How small can Fr⁴⁵⁺ be?

Fr⁴⁵⁺ (molybdenum-like francium) has 42 electrons and a fixed nucleus, with H = Σᵢ(−½∇ᵢ² − 87/rᵢ) + W (continuum, nonrelativistic, atomic units), where W sums 1/rᵢⱼ over 861 pairs. What do bounds on energies prove about ⟨Σrᵢ⟩, ⟨Σrᵢ²⟩ and ⟨Σ1/rᵢ²⟩ in an exact ground state, of energy E?

Bounds are rounded outwards (lower ones down, upper ones up), as are the two percentages that pin ⟨Σ1/rᵢ²⟩. The gap and percentages come from the printed numbers.

The Hartree–Fock determinant [Kr] 4d⁶ ⁵D gives E ≤ −21134. So for an observable A and any number t, a lower bound L on H + tA gives, in the ground state, t⟨A⟩ ≥ L − E ≥ L + 21134. Smearing the 42 electrons to Gaussians of width s lowers their repulsion, and their difference from a screening charge (charges q shaped like exp(−r²/a²)) has a positive Coulomb energy. Dropping that square gives Onsager's inequality W ≥ Σᵢu(rᵢ) − D, with u(r) = maxₛ[Σq erf(r/√(a² + s²))/r − 1/(√(2π)s)] and D = ΣΣqq′/√(π(a² + a′²)). That leaves independent electrons, whose lowest levels we add up. At t = 0, (q, a) = (1.5, 0.016), (6, 0.046), (16.1, 0.12), (18.2, 0.29) gives D ≤ 4546.73 (the unrounded sum of self-energies near 56.1, 312, 862, 456 and cross terms near 209, 225, 106, 848, 420, 1053). At a few radii, with one term for each Gaussian and the smeared electron's self-energy last, adding the terms as rounded:

r | best s | u(r) | screened charge 87 − ru
0.01 | 0.012 | 78 + 140 + 150 + 71 − 33 = 406 | 82.9
0.02 | 0.014 | 61 + 133 + 149 + 71 − 28 = 386 | 79.3
0.05 | 0.023 | 29.7 + 99.7 + 140.8 + 69.9 − 17.3 = 322.8 | 70.9
0.1 | 0.038 | 15.0 + 58.9 + 118.9 + 67.6 − 10.5 = 249.9 | 62.0
0.2 | 0.066 | 7.5 + 30.0 + 77.4 + 59.9 − 6.0 = 168.8 | 53.2
0.5 | 0.18 | 3.00 + 12.00 + 32.17 + 35.01 − 2.22 = 79.96 | 47.0
1 | 0.43 | 1.50 + 5.99 + 16.08 + 18.08 − 0.93 = 40.72 | 46.3

Lower bounds on the filled levels of −½∇² − 87/r + u are 1s² −3394.15, 2s² −652.29, 2p⁶ −634.29, 3s² −219.58, 3p⁶ −210.88, 3d¹⁰ −194.47, 4s² −101.72, 4p⁶ −97.71, 4d⁶ −90.38, so E ≥ −16879.74 − 4546.73 ≥ −21427. That gap, 293 or 1.4% of the upper bound's size, gets divided by t, so t can't be small, while a large t distorts the atom.

The virial theorem puts the kinetic energy at T ≤ 21427. Hardy's inequality gives ⟨Σ1/rᵢ²⟩ ≤ 8T ≤ 171416. Filling oscillator shells, 2 × 1.5 + 6 × 2.5 + 12 × 3.5 + 20 × 4.5 + 2 × 5.5 = 161, gives ⟨Σrᵢ²⟩ ≥ 161²/2T ≥ 0.60. Filling hydrogenic ones gives ⟨Σ1/rᵢ⟩ ≤ 2√((2/2 + 8/8 + 18/18 + 14/32)T) ≤ 543, so ⟨Σrᵢ⟩ ≥ 42²/543 ≥ 3.24. Adding tA to the one-electron potential, and refitting the screening, gives, around the best t:

A | t | L | ⟨A⟩
Σ1/rᵢ² | −0.015 | −22069 | ≤ 62334
Σ1/rᵢ² | −0.03 | −22810 | ≤ 55867
Σ1/rᵢ² | −0.07 | −25610 | ≤ 63943
Σ1/rᵢ² | 0.02 | −20688 | ≥ 22300
Σ1/rᵢ² | 0.05 | −19761 | ≥ 27460
Σ1/rᵢ² | 0.1 | −18539 | ≥ 25950
Σrᵢ | 150 | −20260 | ≥ 5.82
Σrᵢ | 300 | −19174 | ≥ 6.53
Σrᵢ | 700 | −16671 | ≥ 6.37
Σrᵢ² | 300 | −20802 | ≥ 1.10
Σrᵢ² | 700 | −20143 | ≥ 1.41
Σrᵢ² | 1500 | −19192 | ≥ 1.29

With the term 700r², (q, a) = (1.5, 0.016), (5.6, 0.045), (18.8, 0.13), (16, 0.21) gives D ≤ 5183.62 and, per electron, the lower bounds 1s² −3373.61, 2s² −627.35, 2p⁶ −610.51, 3s² −180.02, 3p⁶ −172.96, 3d¹⁰ −160.32, 4s² −21.36, 4f¹² −20.88, so H + tA ≥ −14959.26 − 5183.62 ≥ −20143. Hence ⟨Σrᵢ²⟩ ≥ (−20143 + 21134)/700 ≥ 1.41. Compared with t = 0, this filling has 12 more in 4f, with 6 fewer in 4p and 6 fewer in 4d.

With the term 300r, (q, a) = (1.5, 0.016), (5.6, 0.044), (15.8, 0.11), (19, 0.24) gives D ≤ 5040.45 and, per electron, the lower bounds 1s² −3364.77, 2s² −612.05, 2p⁶ −596.30, 3s² −157.02, 3p⁶ −150.57, 3d¹⁰ −139.38, 4s² −2.28, 4p⁶ −0.19, 4d⁶ 2.49, so H + tA ≥ −14133.46 − 5040.45 ≥ −19174. Hence ⟨Σrᵢ⟩ ≥ (−19174 + 21134)/300 ≥ 6.53.

The term −0.03/r² lowers the effective l of s states to √(¼ − 0.06) − ½ = −0.064. Then (q, a) = (1.6, 0.015), (6, 0.045), (16.4, 0.12), (17.8, 0.29) gives D ≤ 4627.68 and, per electron, the lower bounds 1s² −3916.13, 2s² −706.37, 2p⁶ −647.84, 3s² −231.97, 3p⁶ −213.76, 3d¹⁰ −195.52, 4s² −105.79, 4p⁶ −98.69, 4d⁶ −90.77, so H + tA ≥ −18182.08 − 4627.68 ≥ −22810. Hence ⟨Σ1/rᵢ²⟩ ≤ (−22810 + 21134)/(−0.03) ≤ 55867.

For comparison, per electron in the determinant's (not canonical) orbitals:

subshell | ⟨1/r²⟩ | ⟨r⟩ | ⟨r²⟩
1s | 14977 | 0.0174 | 0.000404
2s | 1692 | 0.0729 | 0.00622
2p | 565 | 0.0615 | 0.00457
3s | 403 | 0.180 | 0.0368
3p | 135 | 0.171 | 0.0336
3d | 78.2 | 0.148 | 0.0256
4s | 131 | 0.357 | 0.143
4p | 43.6 | 0.354 | 0.141
4d | 25.0 | 0.342 | 0.133
sum over all 42 | 39800 | 8.31 | 2.50

So ⟨Σ1/rᵢ²⟩, of which 1s supplies 75%, is pinned between 68% and 141% of the determinant's value. The bound on ⟨Σrᵢ⟩ reaches 79% (from T alone, 39%), and that on ⟨Σrᵢ²⟩, of which 4p supplies 34%, reaches 56% (from T alone, 24%). Neither gets an upper bound, since for t < 0 the energy is unbounded below.